The least central charge that holds a charge −1/10 of mass 20 beside an electron, in an S state

In continuous space, with ħ = 1, take particle 1 of mass 1 and charge −1, particle 2 of mass 20 and charge −1/10, and a fixed centre of charge Z:
H = p₁²/2 + p₂²/40 − Z/r₁ − 0.1Z/r₂ + 0.1/r₁₂,
with r₁ and r₂ measured from the centre. The sector with L = 0 and even parity has a level below the 1s energy of particle 1 and the centre exactly when Z exceeds a critical value Z*. Enclose Z*.

Bounds are rounded outwards (lower ones down, upper ones up). Gaps come from the printed numbers, as does the percentage, which is rounded down.

Scaling. In the Bohr units of particle 1 and the centre, with λ = 1/Z, binding means that M(λ) = p₁²/2 + 0.05p₂²/2 − 1/r₁ − 0.1/r₂ + 0.1λ/r₁₂ + ½ has a negative level. M rises with λ, so one trial function bounds λ* = 1/Z* from below. An upper bound needs a proof that M ≥ 0.

Counting levels. With Π the projector on particle 1's 1s state, Cauchy–Schwarz gives 1/r₁₂ ≥ Π/d(r₂), where d(r) = r + 1/r − (1/r + ½)exp(−2r) is the mean of r₁₂ in that state. Outside Π, M is then at least ½ − ⅛ − 0.1 = 0.275. So M has no more negative levels than p²/40 + v in the s wave, with v = (1/10)(λ/d − 1/r). At λ = 1, v is −0.14, −0.044, −0.0097, −0.0015, −1.9e-4 and −2.4e-5 at r = 0.5, 1, 2, 4, 8 and 16. By Sturm's theorem, the nodes of the zero-energy solution in a step potential below v bound the number of levels:
λ | nodes at r | levels, at most
1 | 1.2 | 1
1.02 | 1.2 | 1
1.725 | none | 0
The projection alone thus gives λ* ≤ 1.725.

Temple's bound for a coupling. M = M(1) has at most one negative direction, so any ψ with ⟨M⟩ < 0 gives M ≥ −|Mψ⟩⟨Mψ|/|⟨M⟩|. Cauchy–Schwarz bounds |Mψ⟩⟨Mψ| by K × 0.1/r₁₂, with K = ⟨Mψ|10r₁₂|Mψ⟩. Hence λ* ≤ 1 + K/|⟨M⟩|, while any ψ gives λ* ≥ 1 − ⟨M⟩/⟨0.1/r₁₂⟩. The two sides are optimized separately and evaluated in interval arithmetic, among
ψ = P(Ω) exp(−r₁ − 1.4r₂) + P(Ω − 1) exp(−2r₁ − 5.8r₂),
where each P(n) is any polynomial of degree n in r₁, r₂, r₁₂ (absent for n < 0).
Ω | terms | λ* ≥ | λ* ≤ | gap/(λ* − 1) | seconds
0 | 1 | 1.25 | 4.36 | 9.3 | 0.01
1 | 5 | 1.30 | 2.23 | 2.8 | 0.01
2 | 14 | 1.331 | 1.398 | 0.20 | 0.03
3 | 30 | 1.3329 | 1.3411 | 0.025 | 0.08
4 | 55 | 1.33330 | 1.33399 | 0.0021 | 0.2
5 | 91 | 1.33333 | 1.33348 | 4.5e-4 | 0.7
6 | 140 | 1.333343 | 1.333377 | 1.0e-4 | 2
7 | 204 | 1.3333463 | 1.3333548 | 2.6e-5 | 4
8 | 285 | 1.3333473 | 1.3333506 | 9.9e-6 | 8
9 | 385 | 1.3333477 | 1.3333490 | 3.9e-6 | 20
At Ω = 3, for example, the upper bound's function has ⟨M⟩ ≈ −0.02246 and K ≈ 0.007660. Gaps are divided by λ* − 1 ≈ 0.333. The best bounds give 0.74999118 ≤ Z* ≤ 0.74999192.

What mattered at Ω = 7:
restriction | terms | λ* ≥ | λ* ≤ | gap/(λ* − 1)
no r₁₂ in P | 64 | 1.31 | 1.96 | 2.0
only even powers of r₁₂ | 120 | 1.332 | 1.425 | 0.28
P linear in r₁₂ | 113 | 1.333 | 1.348 | 0.045
without exp(−2r₁ − 5.8r₂) | 120 | 1.33334 | 1.33355 | 6.3e-4

What follows. Binding survives a net Coulomb repulsion at long range, down to a central charge at least 25.00% below 1. In the last four rungs the best trial function at its threshold has ⟨r₁₂⟩ = 2.12, 2.12, 2.12 and 2.12 (uncertified), and in the last ⟨1/r₁₂⟩ = 0.661. For Z between Z* and 1, and at 1 itself, the sector has exactly one bound level.